Six quantum particles joined as a network of 7 bonds: bounds from springs

Six distinguishable particles of mass 1, except that numbers 3 and 6 have mass 10, move in the three-dimensional continuum at zero total momentum. They are bonded along 13, 16, 24, 25, 34, 45, 46, and H = Σpᵢ²/2mᵢ + Σ_bonds v(r), with ħ = 1. Bound the ground-state energy E for v = −1/r and v = r³.

Bounds are rounded outwards (lower ones down, upper ones up), and the constants in their formulas in the safe direction. Percentages come from the printed numbers.

If the kinetic energy is at least Σap², with each p conjugate to its bond, then E is at least the sum of the lowest levels e(a) of ap² + v. The naive split divides each particle's 1/2m equally among its bonds. Any springs kr²/2 on the bonds give a split that wastes nothing: if their ground state has ⟨r²⟩ = (3/2)D on a bond, then a = kD²/2 and p = Σₗ⟨rₗ·r⟩pₗ/⟨r²⟩ (optimized Hall–Post). In the tables D, a and e are rounded down in turn, and sums count each bond of a row. For k = 1 the normal modes' z = ω² solve (5z − 1)(z − 3)(5z³ − 36z² + 65z − 24) = 0, and are 0.200, 0.496, 2.10, 3, 4.60, so Σω = ΣD ≈ 6.48.
bonds | naive a | D | a
13, 16 | 1/4 + 1/40 = 11/40 | 0.836093 | 0.349525
24, 45 | 1/4 + 1/8 = 3/8 | 1.080442 | 0.583677
25 | 1/4 + 1/4 = 1/2 | 1.154700 | 0.666666
34, 46 | 1/40 + 1/8 = 3/20 | 0.745469 | 0.277862

For v = −1/r, scaling gives e(a) = −0.25/a. The best springs obey k ∝ 1/D^(3/2), solved by iteration (0.05 s) and rounded.
bond | naive e | e at k = 1 | tuned k | D | a | e
13 (×2) | −0.9091 | −0.7153 | 0.82 | 0.9170 | 0.3447 | −0.7253
24 (×2) | −0.6667 | −0.4284 | 0.22 | 2.2037 | 0.5341 | −0.4681
25 | −0.5000 | −0.3751 | 0.16 | 2.7216 | 0.5925 | −0.4220
34 (×2) | −1.6667 | −0.8998 | 1 | 0.8042 | 0.3233 | −0.7733
Summing over bonds gives E ≥ −6.9850 (naive), −4.4621 (k = 1) and −4.3554 (tuned k). Parabolas α + 0.326 kr²/2 that touch v lie above it, so envelope theory gives Σα + (3/2)Σω ≤ −5.8041 + 6.7764 × √0.326, and E ≤ −1.9350. A Gaussian with variances sD has ⟨H⟩ ≤ 1.6941/s − 5.0043/√s, so E ≤ −3.6956 at s = 0.458. Write it as exp(−ρ²/4s). Any function of this hyperradius ρ sees at most −0.45176∇² − 18.393/ρ in 15 dimensions, the operator that reproduces those terms, so E ≤ −3.8206. A sum of 50 Gaussians reaches −4.1047 (12 s).
Thus −4.3554 ≤ E ≤ −4.1047. Relative to the best upper bound, the three splits fall short by 70%, 8.7% and 6.1%, and the envelope misses by 53%. Tuning the springs closes 30% of the gap left at k = 1.

For v = r³, scaling gives e(a) ≥ 3.45056 a^(3/5). The best springs obey k ∝ √D, solved by iteration (0.04 s) and rounded.
bond | naive e | e at k = 1 | tuned k | D | a | e
13 (×2) | 1.590 | 1.83643 | 0.88 | 0.893015 | 0.350889 | 1.84073
24 (×2) | 1.915 | 2.49800 | 0.97 | 1.100703 | 0.587600 | 2.50806
25 | 2.276 | 2.70541 | 1 | 1.160517 | 0.673399 | 2.72178
34 (×2) | 1.105 | 1.60024 | 0.83 | 0.808964 | 0.271585 | 1.57845
Summing over bonds gives E ≥ 11.496 (naive), 14.57475 (k = 1) and 14.57626 (tuned k). Parabolas α + 3.01 kr²/2 that touch v lie below it, so envelope theory gives Σα + (3/2)Σω ≥ −2.693 + 9.315 × √3.01, and E ≥ 13.467. A Gaussian with variances sD has ⟨H⟩ ≤ 2.3290/s + 42.785 s^(3/2), so E ≤ 14.626 at s = 0.265. Functions of its hyperradius see at most −0.62107∇² + 0.70204 ρ³ in 15 dimensions, so E ≤ 14.611. A sum of 50 Gaussians reaches 14.590 (7.9 s).
Thus 14.57626 ≤ E ≤ 14.590. Relative to the best upper bound, the three splits fall short by 21%, 0.10% and 0.094%, and the envelope misses by 7.7%. Tuning the springs closes 10% of the gap left at k = 1.